Both bounds from the moments of r₁₂: Si¹²⁺

In the 3D continuum, two particles around a fixed centre have, in scaled units of 196 hartrees,
H = p₁²/2 + p₂²/2 − 1/r₁ − 1/r₂ + V, with V = 1/(14r₁₂).
Bound the lowest energy E.

Final and intermediate bounds are rounded outwards (lower ones down, upper ones up), with their terms rounded in the safe direction and Δ down. Gaps come from the printed bounds.

1. The bare state. Without V the ground state is φ = exp(−r₁ − r₂), at −1, and the next level is 3/8 higher. That alone gives E ≥ −1. Convolving the two clouds gives u = r₁₂ the density (u²/2 + u³ + 2u⁴/3)e^(−2u), so
⟨1/u⟩ = 5/8, ⟨u⟩ = 35/16, ⟨u²⟩ = 6, ⟨u³⟩ = 315/16, ⟨u⁴⟩ = 75, ⟨u⁵⟩ = 10395/32.

2. Lower bounds. For any f(u), write ⟨f⟩φ as fφ plus a part orthogonal to φ. A state's overlap with the first is limited by its ⟨V⟩, and with the second by its excitation energy, through Cauchy–Schwarz. So E ≥ −1 + Δ whenever 0 < Δ < 3/8 and ⟨f⟩²/Δ ≥ ⟨f²/V⟩ + Var f/(3/8 − Δ).
f = 1 is Bazley's choice: ⟨1/V⟩ ≤ 30.625 allows Δ = 0.03265, so E ≥ −0.96735.
f = 1 − 0.18u: f² = 1 − 0.36u + 0.0324u², ⟨f⟩ ≥ 0.60625, ⟨f²/V⟩ ≤ 9.3153 and Var f ≤ 0.03937. As 0.60625²/0.03896 ≥ 9.3153 + 0.03937/(3/8 − 0.03896), E ≥ −0.96104.
f = 1 − 0.35u + 0.035u²: f² = 1 − 0.7u + 0.1925u² − 0.0245u³ + 0.001225u⁴, ⟨f⟩ ≥ 0.44437, ⟨f²/V⟩ ≤ 4.7289 and Var f ≤ 0.03582. As 0.44437²/0.04083 ≥ 4.7289 + 0.03582/(3/8 − 0.04083), E ≥ −0.95917.

3. Upper bounds. The trial state g(u)φ lies ⟨g′² + Vg²⟩/⟨g²⟩ above −1.
g = 1: E ≤ −1 + 0.044643 ≤ −0.95535.
g = 1 + 0.03u: g² = 1 + 0.06u + 0.0009u² and g′² = 0.0009, so E ≤ −1 + (0.0009 + 0.049070)/1.1366 ≤ −0.95603.
A quadratic term would gain less than 0.00007 (uncertified).

4. A local energy, for comparison. With ρ² = r₁² + r₂², ψ = φ·e^(0.0202ρ) has Hψ/ψ = −1 − 0.0202²/2 + 0.0202(r₁ + r₂)/ρ − 0.0505/ρ + V. Since ρ ≤ r₁ + r₂ and r₁₂ ≤ √2·ρ, E ≥ −1 − 0.0202²/2 + 0.0202 ≥ −0.98001.

Result: −0.95917 ≤ E ≤ −0.95603. Relative to the trial energy's rise above step 1, 0.04397, the gaps are 25.7% (constant f), 11.4% (linear f), 7.1% (quadratic f) and 54.5% (local energy). A large basis gives −0.95616 (uncertified), 0.00301 above the lower bound and 0.00013 below the upper.